Coupled CH₃ tops in dimethyl selenide

In dimethyl selenide (SMILES C[Se]C), top 1 is a CH₃ on Se and top 2 a CH₃ on Se. Let φᵢ be top i's angle from the potential's minimum, right-handed about the bond that points out to it. With pᵢ = −i∂/∂φᵢ, yᵢ = 1 − cos 3φᵢ and sᵢ = sin 3φᵢ, the model on the torus is, in cm⁻¹,

H = 5.53p₁² + 5.53p₂² − 0.24p₁p₂ + 266y₁ + 266y₂ + 2y₁y₂ + 10s₁s₂.

The potential was fitted to MP2/def2-TZVPP energies of relaxed structures (rms error 3 cm⁻¹), and the kinetic terms come from the moments of inertia; the rounded numbers define H. Each pᵢ is conserved modulo 3. Let E(σ₁,σ₂) be the lowest level with pᵢ ≡ σᵢ, and bound E(0,0), E(1,0), E(1,1) and E(1,−1) well enough to order them. All claims are about this model, not about experiment.

Bounds, including derived ones and the separated tops' levels, are rounded outwards (lower ones down, upper ones up), unless marked ≈. The percentage comes from the printed numbers.

First separate the tops, using −0.24p₁p₂ ≥ −0.12(p₁² + p₂²), 2y₁y₂ ≥ 0 and 10s₁s₂ ≥ −5(s₁² + s₂²). Then H ≥ h₁ + h₂, with h₁ = 5.41p₁² + 266y₁ − 5s₁² and h₂ the same for top 2. Plane waves with a bounded tail give their two lowest levels from below: h₁ has 76.093 and 221.978 for σ = 0, and 76.095 and 221.878 for σ = ±1. The sum of the two tops' lowest levels bounds a sector's lowest level. The smaller sum with one top excited, β, bounds its next level.

sector | separable bound | β
(0,0) | 152.186 | 298.071
(1,0) | 152.188 | 297.971
(1,1) | 152.19 | 297.973
(1,−1) | 152.19 | 297.973

Against the upper bound E(0,0) ≤ 156.216971 found below, this is 4.03 too low (2.6% of E(0,0), in 300 ms), whereas the product state closest to the last Ritz vector below gives E(0,0) ≤ 156.271, 0.054 higher. Switching on one coupling at a time (uncertified), −0.24p₁p₂ moves the level by −0.0088 and leaves a slack of 1.6; 2y₁y₂ moves the level by 0.047 and leaves a slack of 0.048; 10s₁s₂ moves the level by −0.019 and leaves a slack of 2.4.

In waves with pᵢ = σᵢ + 3kᵢ, the diagonal is the kinetic energy plus 534, and the elements for a step in (p₁, p₂) are −134 for ±(3, 0), −134 for ±(0, 3), −2 for ±(3, 3) and 3 for ±(3, −3). Keep |kᵢ| ≤ M. The Ritz vector's mean and variance, evaluated exactly, go into Temple's inequality with β. In the table it first beats the separable bound at M = 3, where it is 156.3228 − 99.660/(298.071 − 156.3228) ≈ 155.620 for E(0,0). Differences between sectors are taken before the levels' bounds are rounded.

M | E(0,0) | E(1,0) − E(0,0) | E(1,1) − E(1,−1) | time
1 | [40, 203] | [−167, 165] | [−179, 179] | 9 ms
2 | [145, 160] | [−16, 16] | [−19, 19] | 10 ms
3 | [155.61, 156.33] | [−0.9, 0.8] | [−1.2, 1.2] | 20 ms
4 | [156.204, 156.219] | [−0.018, 0.018] | [−0.030, 0.030] | 40 ms
5 | [156.21685, 156.21698] | [0.00249, 0.00285] | [−0.00033, 0.00033] | 60 ms
6 | [156.216970, 156.216971] | [0.0027091, 0.0027109] | [−1.9×10⁻⁶, 1.8×10⁻⁶] | 90 ms
7 | [156.216970, 156.216971] | [0.0027102, 0.0027103] | [−4.8×10⁻⁸, −3.5×10⁻⁸] | 100 ms
8 | [156.216970, 156.216971] | [0.0027102, 0.0027103] | [−4.1537×10⁻⁸, −4.1515×10⁻⁸] | 200 ms
9 | [156.216970, 156.216971] | [0.0027102, 0.0027103] | [−4.1526×10⁻⁸, −4.1525×10⁻⁸] | 200 ms

The sign of E(1,0) − E(0,0) is fixed at M = 5 and the sign of E(1,1) − E(1,−1) is fixed at M = 7. The last row's bounds also put E(1,1) − E(1,0) in [0.0027102, 0.0027103], so the order in dimethyl selenide is E(0,0) < E(1,0) < E(1,1) < E(1,−1). The splitting E(1,0) − E(0,0) is 81.249 to 81.253 MHz. For independent tops the splittings would add; here the mean of E(1,±1) departs from that by an amount in [−1.92×10⁻⁹, −1.91×10⁻⁹]. Alone, and uncertified, −0.24p₁p₂ would make E(1,1) − E(1,−1) equal to −4.3×10⁻⁸, and 10s₁s₂ to −6.5×10⁻¹².

Gaps and ratios use the printed bounds unless stated. Intermediate decimals and uncertified values are each rounded from full precision. The conclusions use the row M = 9.